Matching powers in a factorization for a sextic potential in three dimensions

(a) A particle in three dimensions has H = −∇² + V with V = 4r⁶ − 2r⁴ − 39r²/4 (ħ²/2m = 1). E₀ is its lowest energy. Choose the factorization so as to cancel as much of V as possible. Does it give E₀ exactly?
(b) As in (a), with V = 4r⁶ − 4r⁴ − 9r².
(c) As in (a), with V = 4r⁶ − 8r⁴ − 6r².

Bounds are rounded outwards (lower ones down, upper ones up). Percentages come from the rounded numbers as printed.

(a) The ground state has no node, so work among radial states. Here ∇²ψ = ψ″ + 2ψ′/r, with weight r².

For real W(r), integrating ‖ψ′ + Wψ‖² by parts gives H = A†A + U, with A = d/dr + W and U = V + div W − W², where div W = W′ + 2W/r (it is enough to treat ψ that vanish near r = 0). As A†A ≥ 0, E₀ ≥ inf U, and a number lies under U if the difference can be written with no negative term. Take W = ar³ + br, and cancel the coefficients in U of
  r⁶: 4 − a² = 0, take a = 2
  r⁴: −2ab − 2 = −4b − 2 = 0, so b = −1/2

With W = 2r³ − r/2,
  div W = 10r² − 3/2 and W² = 4r⁶ − 2r⁴ + r²/4
  U = −3/2
is constant. A annihilates χ = exp(−∫W), and χ = e^(r²/4 − r⁴/2) has finite energy. So E₀ = −3/2 exactly.

For comparison: take ψ = (1 + 4r²)φ with φ = e^(−2r²), so that ψ′/φ = 4r − 16r³. Averaging over the normalized φ², ⟨rⁿ⁺²⟩/⟨rⁿ⟩ = (n + 3)/8, so ⟨r²⟩ = 3/8, ⟨r⁴⟩ = 15/64, ⟨r⁶⟩ = 105/512 and ⟨r¹⁰⟩ = 10395/32768. Then
  norm = ⟨16r⁴ + 8r² + 1⟩ = 15/4 + 3 + 1 = 31/4
  kinetic = ⟨256r⁶ − 128r⁴ + 16r²⟩ = 105/2 − 30 + 6 = 57/2
  potential = ⟨64r¹⁰ − 168r⁶ − 80r⁴ − 39r²/4⟩ = 10395/512 − 2205/64 − 75/4 − 117/32 = −18717/512
and E₀ ≤ (57/2 − 18717/512)/(31/4) = −4125/3968 < −1.039. That is too high by 7.3% of the zero-point energy (6.32).

(b) Take W = ar³ + br, and cancel the coefficients in U of
  r⁶: 4 − a² = 0, take a = 2
  r⁴: −2ab − 4 = −4b − 4 = 0, so b = −1

With W = 2r³ − r,
  div W = 10r² − 3 and W² = 4r⁶ − 4r⁴ + r²
  U = −3
is constant. A annihilates χ = exp(−∫W), and χ = e^(r²/2 − r⁴/2) has finite energy. So E₀ = −3 exactly.

For comparison: take ψ = (1 + 7r²)φ with φ = e^(−7r²/4), so that ψ′/φ = 21r/2 − 49r³/2. Averaging over the normalized φ², ⟨rⁿ⁺²⟩/⟨rⁿ⟩ = (n + 3)/7, so ⟨r²⟩ = 3/7, ⟨r⁴⟩ = 15/49, ⟨r⁶⟩ = 15/49, ⟨r⁸⟩ = 135/343 and ⟨r¹⁰⟩ = 1485/2401. Then
  norm = ⟨49r⁴ + 14r² + 1⟩ = 15 + 6 + 1 = 22
  kinetic = ⟨2401r⁶/4 − 1029r⁴/2 + 441r²/4⟩ = 735/4 − 315/2 + 189/4 = 147/2
  potential = ⟨196r¹⁰ − 140r⁸ − 493r⁶ − 130r⁴ − 9r²⟩ = 5940/49 − 2700/49 − 7395/49 − 1950/49 − 27/7 = −6294/49
and E₀ ≤ (147/2 − 6294/49)/22 = −5385/2156 < −2.497. That is too high by 7.5% of the zero-point energy (6.69).

(c) Take W = ar³ + br, and cancel the coefficients in U of
  r⁶: 4 − a² = 0, take a = 2
  r⁴: −2ab − 8 = −4b − 8 = 0, so b = −2

With W = 2r³ − 2r,
  div W = 10r² − 6 and W² = 4r⁶ − 8r⁴ + 4r²
  U = −6
is constant. A annihilates χ = exp(−∫W), and χ = e^(r² − r⁴/2) has finite energy. So E₀ = −6 exactly.

For comparison: take ψ = φ = r⁴ e^(−2r²), so that ψ′/φ = 4/r − 4r. Averaging over the normalized φ², ⟨rⁿ⁺²⟩/⟨rⁿ⟩ = (n + 11)/8, so ⟨1/r²⟩ = 8/9, ⟨r²⟩ = 11/8, ⟨r⁴⟩ = 143/64 and ⟨r⁶⟩ = 2145/512. Then
  kinetic = ⟨16r² − 32 + 16/r²⟩ = 22 − 32 + 128/9 = 38/9
  potential = ⟨4r⁶ − 8r⁴ − 6r²⟩ = 2145/128 − 143/8 − 33/4 = −1199/128
and E₀ ≤ 38/9 − 1199/128 = −5927/1152 < −5.14. That is too high by 11% of the zero-point energy (7.71).